Relaxation rate of a birth–death process with pairwise autocatalysis

A count n = 0, 1, 2, … rises by one at rate b(n) = 12 + 0.1n(n − 1) (inflow + pairwise autocatalysis) and falls by one at rate d(n) = 0.2n(n + 6) + 12n²/(n² + 36) (recombination with an excess partner + sigmoidal predation). Bound the generator's gap Δ, with no cut-off on n.

Bounds are rounded outwards (lower ones down, upper ones up), and the constant B in Hardy's inequality is rounded up. Percentages come from the printed bounds.

For any observable f, the differences f(n+1) − f(n) decay under a tridiagonal matrix whose row n is −d(n), a(n) = b(n) + d(n+1), −b(n+1). Constants drop out, so its lowest level is Δ. A positive trial vector with successive ratios v(n) gives Chen's Barta-type bound Δ ≥ inf κ(n), κ = a(n) − d(n)/v(n−1) − b(n+1)v(n).
With v = 1, κ = (n⁵ + 9n⁴ + 87n³ + 583n² + 6156n + 11484)/[5(n² + 36)(n² + 2n + 37)], and runs 319/185, 458/185, 3, 214/65, 3.43, 3.48, …. Its least value is at n = 0, so Δ ≥ 319/185.

From π(n+1)/π(n) = b(n)/d(n+1), the equilibrium π runs 0.0064, 0.0448, 0.1221, 0.1910, 0.2058, 0.1707, 0.1171, 0.0699, 0.0377, 0.0188, 0.0088, 0.0040, …, with median 4. Hardy's inequality gives Δ ≥ 1/(4B), where B is the largest product of a tail's probability and the resistance Σ1/(πb) between it and the median. From the unrounded π, the largest on each side are 0.173 × 1.09 for n ≤ 2 and 0.259 × 0.787 for n ≥ 6. So Δ ≥ 1/(4 × 0.204) ≥ 1.22.

To force κ ≥ x, take p(n) = b(n+1)v(n) from the pivots p(n) = a(n) − x − b(n)d(n)/p(n−1). Long values of b, d and a are shown to five digits, but used unrounded:
n | b | d | a | p at x = 3.34, rounded down | at 3.35, up
0 | 12 | 0 | 2539/185 | 10.384 | 10.375
1 | 12 | 319/185 | 16.4 | 11.067 | 11.056
2 | 12.2 | 4.4 | 20 | 11.809 | 11.795
3 | 12.6 | 7.8 | 1579/65 | 12.629 | 12.61
4 | 13.2 | 152/13 | 8881/305 | 13.557 | 13.529
5 | 14 | 971/61 | 34.4 | 14.621 | 14.578
6 | 15 | 20.4 | 682/17 | 15.848 | 15.778
7 | 16.2 | 427/17 | 46.28 | 17.264 | 17.141
8 | 17.6 | 30.08 | 3439/65 | 18.902 | 18.673
9 | 19.2 | 459/13 | 5102/85 | 20.819 | 20.37
10 | 21 | 694/17 | 67.648 | 23.129 | 22.213
11 | 23 | 46.648 | 75.8 | – | 24.149
12 | 25.2 | 52.8 | 84.493 | – | 26.045
13 | 27.6 | 2431/41 | 93.738 | – | 27.556
14 | 30.2 | 1918/29 | 103.54 | – | 27.711
15 | 33 | 2127/29 | 113.92 | – | 23.227
16 | 36 | 80.921 | 124.87 | – | −3.8996
As p(10) ≥ b(11), continue with v = 1. Then κ(11 + j) − 3.34 ≥ (10j⁵ + 473j⁴ + 9248j³ + 88525j² + 426264j + 864180)/[50(j² + 22j + 157)(j² + 24j + 180)] ≥ 0, so Δ ≥ 3.34. The pivot −3.8996 shows that a finite block has a level at or below 3.35, so Δ ≤ 3.35.

The same two tests, with x optimized:
pivots kept | tail v | Δ ≥ | Δ ≤ | width over the best upper bound | seconds
3 | 1 | 2.80 | 8.16 | 160% | 0.1
6 | 1 | 3.256 | 4.77 | 45% | 0.1
9 | 1 | 3.328 | 3.67 | 10% | 0.1
13 | 1 | 3.3465 | 3.375 | 0.85% | 0.1
16 | 1 | 3.34803 | 3.3512 | 0.095% | 0.1
19 | 1 | 3.34820 | 3.34850 | 0.0090% | 0.1
22 | 1 | 3.34822 | 3.34825 | <0.001% | 0.1

So 3.34822 ≤ Δ ≤ 3.34825, a width of under 0.001% of the upper bound. Hardy reaches 36% of that bound, and v = 1 reaches 51%. The test function n has ⟨b⟩/Var n ≈ 13.89/4.131, about 1.00 times that bound (uncertified).